A lower bound worked in full for NCN⁻ with N1–C–N2 at 120°, (5e, 4o)

The model geometry is linear, with these bond lengths in Å: each C–N 1.23. From there the angle N1–C–N2 is set to 120°. H is the Coulomb Hamiltonian of 5 electrons in the 4 natural orbitals of a ²A₂ CASSCF/def2-SVP solution, with 8 inner orbitals (5 a₁, 3 b₂) kept full.

Orbitals (C2v labels; main atomic weights):
1 (b₂): nonbonding; N 2s 67%, N 2p 31%
2 (b₁): π(C–N); C 2p 50%, N 2p 50%
3 (a₂): nonbonding π; N 2p 99%
4 (b₁): π*(C–N); N 2p 50%, C 2p 49%

With E_pq = Σ_σ a†_pσ a_qσ, and leaving out the constant energy of the nuclei and inner orbitals, H = Σ h_pq E_pq + ½ Σ (pq|rs)(E_pq E_rs − δ_qr E_ps). The integrals below, rounded to whole millihartrees (mEh), define this finite model, whose lower bounds say nothing about the continuum. Those not related to them by permutation symmetry are zero.
h₁₁ = −1999, h₂₂ = −1740, h₃₃ = −1591, h₄₄ = −1296, h₂₄ = −77
(11|11) = 473, (22|22) = 448, (33|33) = 456, (44|44) = 472, (11|22) = 357, (11|33) = 420, (11|44) = 383, (22|33) = 409, (22|44) = 450, (33|44) = 423
(12|12) = 22, (13|13) = 55, (14|14) = 34, (23|23) = 122, (24|24) = 97, (34|34) = 123
(11|24) = 69, (12|14) = 27, (22|24) = −33, (23|34) = 115, (24|33) = 57, (24|44) = −26

Enclose its lowest doublet energy E by a trial state and a certificate short enough to check.

Energy bounds are rounded outwards (lower ones down, upper ones up), and floors on eigenvalues and the certificate's constant are rounded down. Gaps come from the printed energies.

The determinant Φ with occupations |2210⟩ has E₀ = 2h₁₁ + 2h₂₂ + h₃₃ + (11|11) + (22|22) + 4(11|22) + 2(11|33) + 2(22|33) − 2(12|12) − (13|13) − (23|23) = −5283. These orthogonal functions have its spin:
E₄₃E₃₂Φ, with squared norm 2 and coupling to Φ h₂₄ + 2(11|24) − (12|14) + (22|24) + (23|34) + (24|33) = 173
E₄₂²Φ/2, with coupling to Φ (24|24) = 97, lies −2h₂₂ + 2h₄₄ − (22|22) + (44|44) − 4(11|22) + 4(11|44) − 2(22|33) + 2(33|44) + 2(12|12) − 2(14|14) + (23|23) − (34|34) = 1019 above it
E₄₁²Φ/2, with coupling to Φ (14|14) = 34
On Φ and these, H − E₀ has the lower triangle [0; 173, 1271; 97, −165, 1019; 34, −27, 22, 1565]. The coefficients 1, −0.14, −0.11, −0.02 give E ≤ −5283 − 38.4089/1.0517 ≤ −5319.52. Full CI, which is numerically exact, gives E ≤ −5327.535, so the correlation energy E₀ − E is 44.535 mEh.

On 5 electrons, H is a sum over pairs of K = (h + h′)/4 + v, where h and h′ act on the pair's two electrons and v is their repulsion. A doublet has on average 4 singlet and 6 triplet pairs. Each costs at least K's lowest eigenvalue for its spin (the D condition). The normalized pair 11 has 2×(−1999)/4 + 473 = −526.5, and 12 has (−1999 − 1740)/4 + 357 ± 22. Here are K's blocks, as rounded lower triangles, each with a floor on its eigenvalues that was proved by exact elimination.
Singlet 11, 22, 24, 33, 44: [−526.5; 22.0, −422.0; 38.2, −73.9, −212.0; 55.0, 122.0, 162.6, −339.5; 34.0, 97.0, −64.0, 123.0, −176.0] ≥ −583.9
Singlet 12, 14: [−555.8; 76.8, −406.8] ≥ −588.3
Singlet 13: −422.5
Singlet 23, 34: [−301.8; 152.8, −175.8] ≥ −404.1
Triplet 12, 14: [−599.8; 22.8, −474.8] ≥ −603.9
Triplet 13: −532.5
Triplet 23, 34: [−545.8; 77.3, −421.8] ≥ −582.9
Triplet 24: −406.0
So E ≥ −4×588.3 − 6×603.9 = −5976.6, a gap of 1457% of the correlation energy.

Holes give the Q condition. The full shell has the Fock elements F₁₁ = −1999 + 473 + 2×357 − 22 + 2×420 − 55 + 2×383 − 34 = 683, F₂₂ = −1740 + 448 + 2×357 − 22 + 2×409 − 122 + 2×450 − 97 = 899, F₃₃ = −1591 + 456 + 2×420 − 55 + 2×409 − 122 + 2×423 − 123 = 1069, F₄₄ = −1296 + 472 + 2×383 − 34 + 2×450 − 97 + 2×423 − 123 = 1434 and F₂₄ = −26, and the energy tr(h + F) = −2541. Its 3 holes have −F for h and the same repulsion, and form 1.5 singlet and 1.5 triplet pairs.
Singlet 11, 22, 24, 33, 44: [−210.0; 22.0, −451.0; 38.2, −28.3, −619.5; 55.0, 122.0, 162.6, −613.0; 34.0, 97.0, −18.4, 123.0, −962.0] ≥ −1017.6
Singlet 12, 14: [−412.0; 109.0, −641.5] ≥ −685.1
Singlet 13: −401.0
Singlet 23, 34: [−453.0; 185.0, −705.5] ≥ −803.3
Triplet 12, 14: [−456.0; 55.0, −709.5] ≥ −721.0
Triplet 13: −511.0
Triplet 23, 34: [−697.0; 45.0, −951.5] ≥ −959.3
Triplet 24: −813.5
So E ≥ −2541 − 1.5×1017.6 − 1.5×959.3 ≥ −5506.4, a gap of 402%.

Subtracting squares first does better. Let γ_pq = ⟨E_pq⟩ and Γ_pq,rs = Σ_στ ⟨a†_pσ a†_qτ a_sτ a_rσ⟩ = Γ_qp,sr = Γ_rs,pq in a real state, so that ⟨H⟩ = Σ h_pq γ_pq + ½ Σ (pr|qs) Γ_pq,rs. ‖B‖² is ⟨B†B⟩ summed over any spin components, P†_pq = a†_p↑a†_q↓ + a†_q↑a†_p↓ (one term if p = q), and T†_pq creates a normalized triplet pair.
s₁ = ‖P†₂₂ − 0.31P†₂₄ + 0.15P†₄₄‖² = 1.2147 − 1.0961γ₂₂ − 0.1186γ₄₄ + 0.713γ₂₄ + 0.5Γ₂₂,₂₂ + 0.0961Γ₂₄,₂₄ + 0.0961Γ₂₄,₄₂ + 0.01125Γ₄₄,₄₄ − 0.62Γ₂₂,₂₄ + 0.15Γ₂₂,₄₄ − 0.093Γ₂₄,₄₄
s₂ = ‖E₂₃ + 0.89E₃₄ + 0.29E₃₂ + 0.23E₄₃‖² = 0.0841γ₂₂ + 1.0529γ₃₃ + 0.7921γ₄₄ + 0.5162γ₂₄ + 1.0841Γ₂₃,₃₂ + 0.845Γ₃₄,₄₃ + 0.58Γ₂₂,₃₃ + 0.9762Γ₂₃,₃₄ + 1.9134Γ₂₄,₃₃ + 0.4094Γ₃₃,₄₄
s₃ = ‖T†₁₄‖² = 3 − 1.5γ₁₁ − 1.5γ₄₄ + 0.5Γ₁₄,₁₄ − 0.5Γ₁₄,₄₁
s₄ = ‖P†₁₄ + 0.39P†₁₂‖² = 2.3042 − 1.1521γ₁₁ − 0.1521γ₂₂ − γ₄₄ − 0.78γ₂₄ + 0.1521Γ₁₂,₁₂ + 0.1521Γ₁₂,₂₁ + Γ₁₄,₁₄ + Γ₁₄,₄₁ + 0.78Γ₁₂,₁₄ + 0.78Γ₁₂,₄₁
s₅ = ‖P†₁₁ + 0.06P†₂₂ + 0.06P†₄₄‖² = 1.0072 − γ₁₁ − 0.0036γ₂₂ − 0.0036γ₄₄ + 0.5Γ₁₁,₁₁ + 0.0018Γ₂₂,₂₂ + 0.0018Γ₄₄,₄₄ + 0.06Γ₁₁,₂₂ + 0.06Γ₁₁,₄₄ + 0.0036Γ₂₂,₄₄
s₆ = ‖P†₁₂ − 0.39P†₁₄‖² = 2.3042 − 1.1521γ₁₁ − γ₂₂ − 0.1521γ₄₄ + 0.78γ₂₄ + Γ₁₂,₁₂ + Γ₁₂,₂₁ + 0.1521Γ₁₄,₁₄ + 0.1521Γ₁₄,₄₁ − 0.78Γ₁₂,₁₄ − 0.78Γ₁₂,₄₁
s₇ = ‖P†₁₃‖² = 2 − γ₁₁ − γ₃₃ + Γ₁₃,₁₃ + Γ₁₃,₃₁
s₈ = ‖P†₁₁ + 0.38P†₃₃ + 0.09P†₂₄‖² = 1.1606 − γ₁₁ − 0.0081γ₂₂ − 0.1444γ₃₃ − 0.0081γ₄₄ + 0.5Γ₁₁,₁₁ + 0.0081Γ₂₄,₂₄ + 0.0081Γ₂₄,₄₂ + 0.0722Γ₃₃,₃₃ + 0.18Γ₁₁,₂₄ + 0.38Γ₁₁,₃₃ + 0.0684Γ₂₄,₃₃
s₉ = ‖T†₁₂‖² = 3 − 1.5γ₁₁ − 1.5γ₂₂ + 0.5Γ₁₂,₁₂ − 0.5Γ₁₂,₂₁
s₁₀ = ‖P†₃₃ − 0.96P†₂₄ − 0.28P†₁₁‖² = 2.9216 − 0.0784γ₁₁ − 0.9216γ₂₂ − γ₃₃ − 0.9216γ₄₄ + 0.0392Γ₁₁,₁₁ + 0.9216Γ₂₄,₂₄ + 0.9216Γ₂₄,₄₂ + 0.5Γ₃₃,₃₃ + 0.5376Γ₁₁,₂₄ − 0.28Γ₁₁,₃₃ − 1.92Γ₂₄,₃₃

In ⟨H⟩ − 190s₁ − 195s₂ − 129.1s₃ − 176.2s₄ − 315s₅ − 107s₆ − 148.8s₇ − 174s₈ − 35.2s₉ − 45s₁₀, these coefficients change:
constant: −1.2147×190 − 3×129.1 − 2.3042×176.2 − 1.0072×315 − 2.3042×107 − 2×148.8 − 1.1606×174 − 3×35.2 − 2.9216×45 ≥ −2324.53
γ₁₁: −1999 + 1.5×129.1 + 1.1521×176.2 + 315 + 1.1521×107 + 148.8 + 174 + 1.5×35.2 + 0.0784×45 ≈ −784.95
γ₂₂: −1740 + 1.0961×190 − 0.0841×195 + 0.1521×176.2 + 0.0036×315 + 107 + 0.0081×174 + 1.5×35.2 + 0.9216×45 ≈ −1317.53
γ₃₃: −1591 − 1.0529×195 + 148.8 + 0.1444×174 + 45 ≈ −1577.39
γ₄₄: −1296 + 0.1186×190 − 0.7921×195 + 1.5×129.1 + 176.2 + 0.0036×315 + 0.1521×107 + 0.0081×174 + 0.9216×45 ≈ −997.79
γ₂₄: −154 − 0.713×190 − 0.5162×195 + 0.78×176.2 − 0.78×107 ≈ −336.15
Γ₁₁,₁₁: 236.5 − 0.5×315 − 0.5×174 − 0.0392×45 ≈ −9.76
Γ₁₂,₁₂: 357 − 0.1521×176.2 − 107 − 0.5×35.2 ≈ 205.6
Γ₁₂,₂₁: 22 − 0.1521×176.2 − 107 + 0.5×35.2 ≈ −94.2
Γ₁₃,₁₃: 420 − 148.8 = 271.2
Γ₁₃,₃₁: 55 − 148.8 = −93.8
Γ₁₄,₁₄: 383 − 0.5×129.1 − 176.2 − 0.1521×107 ≈ 125.98
Γ₁₄,₄₁: 34 + 0.5×129.1 − 176.2 − 0.1521×107 ≈ −93.92
Γ₂₂,₂₂: 224 − 0.5×190 − 0.0018×315 ≈ 128.43
Γ₂₃,₃₂: 122 − 1.0841×195 ≈ −89.4
Γ₂₄,₂₄: 450 − 0.0961×190 − 0.0081×174 − 0.9216×45 ≈ 388.86
Γ₂₄,₄₂: 97 − 0.0961×190 − 0.0081×174 − 0.9216×45 ≈ 35.86
Γ₃₃,₃₃: 228 − 0.0722×174 − 0.5×45 ≈ 192.94
Γ₃₄,₄₃: 123 − 0.845×195 ≈ −41.78
Γ₄₄,₄₄: 236 − 0.01125×190 − 0.0018×315 ≈ 233.3
Γ₁₁,₂₂: 22 − 0.06×315 = 3.1
Γ₁₁,₂₄: 54 − 0.18×174 − 0.5376×45 ≈ −1.51
Γ₁₁,₃₃: 55 − 0.38×174 + 0.28×45 = 1.48
Γ₁₁,₄₄: 34 − 0.06×315 = 15.1
Γ₁₂,₁₄: 138 − 0.78×176.2 + 0.78×107 ≈ 84.02
Γ₁₂,₄₁: 54 − 0.78×176.2 + 0.78×107 ≈ 0.02
Γ₂₂,₂₄: −66 + 0.62×190 = 51.8
Γ₂₂,₃₃: 122 − 0.58×195 = 8.9
Γ₂₂,₄₄: 97 − 0.15×190 − 0.0036×315 ≈ 67.37
Γ₂₃,₃₄: 230 − 0.9762×195 ≈ 39.64
Γ₂₄,₃₃: 230 − 1.9134×195 − 0.0684×174 + 1.92×45 ≈ −68.61
Γ₂₄,₄₄: −52 + 0.093×190 = −34.33
Γ₃₃,₄₄: 123 − 0.4094×195 ≈ 43.17
Sharing each, unrounded, among its equal moments gives new integrals, and a new K.
Singlet 11, 22, 24, 33, 44: [−412.00; 3.10, −401.90; −1.07, −22.80, −154.11; 1.48, 8.90, −48.52, −402.82; 15.10, 67.37, −83.70, 43.17, −32.30] ≥ −414.23
Singlet 12, 14: [−414.22; 0.00, −413.63] ≥ −414.22
Singlet 13: at least −413.19
Singlet 23, 34: [−404.13; 34.80, −262.57] ≥ −412.23
Triplet 12, 14: [−225.82; −0.02, −225.78] ≥ −225.83
Triplet 13: at least −225.59
Triplet 23, 34: [−225.33; 4.84, −179.02] ≥ −225.84
Triplet 24: at least −225.83
So E ≥ −2324.53 − 4×414.23 − 6×225.84 = −5336.49, a gap of 20%, and with the short trial state −5336.49 ≤ E ≤ −5319.52.

What each square buys, with the weights optimized afresh each time:
square | E ≥ with those up to it | E ≥ with all but it
s₁ | −5911 | −5513.8
s₂ | −5723 | −5867
s₃ | −5685 | −5476.2
s₄ | −5665 | −5524.7
s₅ | −5637 | −5503.6
s₆ | −5575 | −5577
s₇ | −5416.2 | −5487.6
s₈ | −5353.1 | −5416.2
s₉ | −5344.9 | −5353.1
s₁₀ | −5335.5 | −5344.9

A semidefinite program over all squares of aa, a†a† and a†a (DQG) certifies −5329.104 (a gap of 3.5%, in 0.02 s). Adding T1 and T2′, the sums of two squares of cubic operators whose three-electron terms cancel, gives −5327.536 (exact but for rounding).